Casimir inequalities for a spin-½ Heisenberg strip with four sites and one hexagon per cell

Each cell n ∈ ℤ has spins aₙ, bₙ, cₙ and dₙ of length ½ (ħ = 1), and

H = Σₙ [aₙ·bₙ + aₙ·cₙ + dₙ·aₙ₊₁ + bₙ·bₙ₊₁ + cₙ·dₙ].

Bound the ground-state energy per cell, e, in exact rationals by adding angular momenta.

Bounds and percentage ranges are rounded outwards (lower ends down, upper ends up), but a fraction's decimal after ≈ is rounded to the nearest. The gap and percentages come from the printed bounds.

Averaged over n, let x = ⟨aₙ·bₙ⟩, y = ⟨aₙ·cₙ + dₙ·aₙ₊₁⟩/2, z = ⟨bₙ·bₙ₊₁⟩ and u = ⟨cₙ·dₙ⟩, so that e = x + 2y + z + u. A block here is two groups of spins, with one coupling inside each and one between them. The pairs in a group of total length A add up to [A(A + 1) − Σs(s + 1)]/2, and groups of lengths A ≥ B have a scalar product in [−B(A + 1), AB]. A block's lowest level, averaged over its images under the lattice's symmetries, is a linear inequality on the means, and a linear program combines these.

Single bonds give x ≥ −3/4, y ≥ −3/4, z ≥ −3/4 and u ≥ −3/4, so e ≥ −3/4 − 3/2 − 3/4 − 3/4 = −15/4 = −3.75.

Blocks of three spins:
- a₁·(b₁ + c₁) ≥ −½×(1 + 1), so x + y ≥ −1 (the last optimum had −3/2).
- d₁·(c₁ + a₂) ≥ −½×(1 + 1), so y + u ≥ −1 (was −3/2).
- b₂·(b₁ + b₃) ≥ −½×(1 + 1), so z ≥ −1/2 (was −3/4).
Then e = (x + y) + (y + u) + z ≥ −1 − 1 − 1/2 = −5/2 = −2.5. An optimal point is x = −1/2, y = −1/2, z = −1/2, u = −1/2.

Blocks of four spins:
- a₂·(d₁ + b₂ + c₂) ≥ −½×(3/2 + 1), so x + 2y ≥ −5/4 (was −3/2).
- b₂·(b₁ + a₂ + b₃) ≥ −½×(3/2 + 1), so x + 2z ≥ −5/4 (was −3/2).
Then e = (1/2)(x + 2y) + (1/2)(x + 2z) + (y + u) ≥ −5/8 − 5/8 − 1 = −9/4 = −2.25. An optimal point is x = −3/4, y = −1/4, z = −1/4, u = −3/4. Such blocks of five or six gain nothing in x, y, z and u alone.

All two-group blocks of up to six among nine consecutive spins (ordered a₁, b₁, c₁, d₁, a₂, …), with 21 unknowns, stay at −9/4.

From above, take products of blocks in which two groups at full length are coupled to their least total spin. The projection theorem gives the moments, and a bond between blocks has their product. Periods of 1 and 2 cells were searched.
- Single spins, repeated every two cells: point a₁, d₁, b₂, c₂ up and b₁, c₁, a₂, d₂ down. Then x = −1/4, y = −1/4, z = −1/4 and u = −1/4, so e ≤ −5/4 = −1.25.
- Pairs, repeated every cell: couple a₁ with b₁ to a singlet, so that ⟨a₁·b₁⟩ = −3/4; likewise c₁ with d₁. Then x = −3/4, y = 0, z = 0 and u = −3/4, so e ≤ −3/2 = −1.5.
- Up to five spins, repeated every two cells: couple d₁ + b₂ + c₂ (spin 3/2) with a₂ to total spin 1, pointing down, so that, for example, ⟨d₁·a₂⟩ = −5/12, ⟨dᶻ₁⟩ = −5/12 and ⟨aᶻ₂⟩ = 1/4; likewise d₂ + b₃ + c₃ with a₃, pointing up. Then x = −5/12, y = −5/12, z = −25/144 and u = −25/144, so e ≤ −115/72 ≈ −1.5972.

Numerically, locally translation-invariant density matrices on 11 spins certify e ≥ −2.040 (1 s for the best cluster tried), and a matrix-product state of bond dimension 32 certifies e ≤ −1.987 (0.6 s). The gap between the rational bounds −9/4 and −115/72 is 0.653, about 33% of |e| ≈ 1.987. By the numerical bounds, the rational lower bound's own error is 32 to 41% of that gap.

The matrix-product state has x = −0.391, y = −0.359, z = −0.342 and u = −0.536 (uncertified). Its excess over −9/4 is the sum of each inequality's slack times its multiplier:

inequality | slack | multiplier | product
x + 2y ≥ −5/4 | 0.141 | 1/2 | 0.071
x + 2z ≥ −5/4 | 0.175 | 1/2 | 0.088
y + u ≥ −1 | 0.105 | 1 | 0.105

These products, from the rounded means, add up to 0.264.

With coupling J on the u bonds, e = x + 2y + z + Ju. The inequalities above give:

J | optimal x, y, z, u | e ≥
0 to 1 | −1/4, −1/2, −1/2, −1/2 | −7/4 − (1/2)J
1 to 4 | −3/4, −1/4, −1/4, −3/4 | −3/2 − (3/4)J